Is there a bond in the 6hφ state of an electron and the charges 1 and 0.8?

An electron in ℝ³ has H = −½Δ − 1/r_A − 0.8/r_B in atomic units, with A and B fixed R apart. In ξ = (r_A+r_B)/R and η = (r_B−r_A)/R, the level that becomes 6h in the united atom, 6hφ, has axial angular momentum m = 3, no node in ξ and 2 nodes in η. With its energy E(R), does W = E + 0.8/R have a well, or dip under its limit at infinite R?

Bounds are rounded outwards (lower ones down, upper ones up), with the well's depth rounded down and distances after "good to" up. The percentage comes from the printed numbers.

4fφ, 5gφ and 6hφ never cross, so at large R they end at −1/32 (n = 4 on A), −1/50 (n = 4 on B) and −1/50 (n = 5 on A) (in a tie B's state is lower, as it feels the larger neighbour), 6hφ with parabolic numbers n₁ = 0, n₂ = 1. There W ≈ −1/50 − 6/R² + 180/R³ (uncertified), which attracts at long range through the n = 5 state's dipole in the field of charge 0.8.

With E = −2p²/R², 2r_Ar_B(H−E) is the sum of X = −∂(ξ²−1)∂ + 9/(ξ²−1) + p²(ξ²−1) − 1.8Rξ on ξ > 1 and Y = −∂(1−η²)∂ + 9/(1−η²) + p²(1−η²) − 0.2Rη on |η| < 1. X's lowest eigenvalue α and Y's third β grow with p and cancel at the level, so 6hφ lies above a trial energy exactly when α + β > 0 there. On Laguerre and Legendre series, X and Y are diagonal plus a sum of squares. Dropping the squares beyond a cut gives exact floors under α and β, and zeroing the coefficients beyond it gives ceilings.
An uncertified scan of the curve suggests three distances, and their energies the trial value W = −0.0212, where p² = 0.4R + 0.0106R²:
R = 50, p² ≈ 46.500: α ≥ −60.17 and β ≥ 60.25, so α + β ≥ 0.08.
R = 60, p² ≈ 62.160: α ≤ −70.6 and β ≤ 70.5, so α + β ≤ −0.1.
R = 70, p² ≈ 79.940: α ≥ −81.0 and β ≥ 81.5, so α + β ≥ 0.5.
So W is under −0.0212 at 60 but above it at 50 and 70, and has a minimum between. Shorter cuts at N Laguerre and L Legendre terms show how many that takes:
N | L | W(50) ≥ | W(60) ≤ | W(70) ≥ | well? | time
2 | 4 | −0.03480 | −0.01910 | −0.05289 | undecided | 10 ms
2 | 6 | −0.02452 | −0.02083 | −0.02521 | undecided | 7 ms
2 | 8 | −0.02175 | −0.02119 | −0.02295 | undecided | 7 ms
3 | 10 | −0.02117 | −0.02126 | −0.02106 | yes | 8 ms
3 | 12 | −0.02117 | −0.02126 | −0.02101 | yes | 7 ms
4 | 14 | −0.02116 | −0.02126 | −0.02101 | yes | 7 ms

Closer triples narrow it. W(56) is at least 1.5×10⁻⁵ under W(54) and 8.8×10⁻⁶ under W(58). W(56.2) is at least 1.2×10⁻⁷ under W(56) and 1.1×10⁻⁷ under W(56.4). W(56.2) is at least 1.2×10⁻⁹ under W(56.18) and 1.1×10⁻⁹ under W(56.22). So a minimum lies within 0.02 of 56.2, where W ≤ −0.0213.

Here are more enclosures along 6hφ. The kinetic energy T, and W's slope, which the virial theorem gives as −(W+T)/R from unrounded values, are uncertified.
R | E | W + 1/50 | T | slope
34 | [−0.04152, −0.04151] | [0.00200, 0.00202] | 0.0326 | −0.00043
45 | [−0.03852, −0.03851] | [−0.00075, −0.00073] | 0.0261 | −0.00012
56 | [−0.03559, −0.03558] | [−0.00131, −0.00129] | 0.0214 | −1×10⁻⁶
70 | [−0.03244, −0.03243] | [−0.00102, −0.00100] | 0.0190 | 2.8×10⁻⁵
90 | [−0.02949, −0.02948] | [−0.00061, −0.00059] | 0.0194 | 1.3×10⁻⁵
140 | [−0.02597, −0.02596] | [−0.00026, −0.00024] | 0.0198 | 3.4×10⁻⁶
200 | [−0.02414, −0.02413] | [−0.00014, −0.00013] | 0.0199 | 1.2×10⁻⁶

To cover the gaps between these points, note that the product RE falls as R grows, with slope −T. So a floor under E at R keeps W ≥ −0.0225 inwards as far as (RE + 0.8)/(−0.0225):
E(200) ≥ −0.0242 gives RW ≥ −4.04, good to 180.
E(180) ≥ −0.0247 gives RW ≥ −3.646, good to 163.
E(163) ≥ −0.0251 gives RW ≥ −3.2913, good to 147.
E(147) ≥ −0.0257 gives RW ≥ −2.9779, good to 133.
E(133) ≥ −0.0263 gives RW ≥ −2.6979, good to 120.
E(120) ≥ −0.0271 gives RW ≥ −2.452, good to 109.
E(109) ≥ −0.0278 gives RW ≥ −2.2302, good to 99.2.
E(99.2) ≥ −0.0286 gives RW ≥ −2.03712, good to 90.6.
E(90.6) ≥ −0.0295 gives RW ≥ −1.8727, good to 83.3.
E(83.3) ≥ −0.0303 gives RW ≥ −1.72399, good to 76.7.
In all, 25 steps reach 0, the shortest 2.8 long at R = 56.2. W ≥ −0.0215 takes 63 steps (0.4 s). W ≥ −0.02134 takes 135 steps (0.8 s).

So the least W for R ≤ 200 is in [−0.02134, −0.0213], a gap of 3.1% of the depth 0.00130 that comes next. 6hφ is bound by at least 0.00130 hartree (0.035 eV) against −1/50. Multiplying both charges by t, at R/t, multiplies E by t² and the repulsion by t³, so it stays bound for t < 1 + 0.00130×56.2/0.8, which is at least 1.091.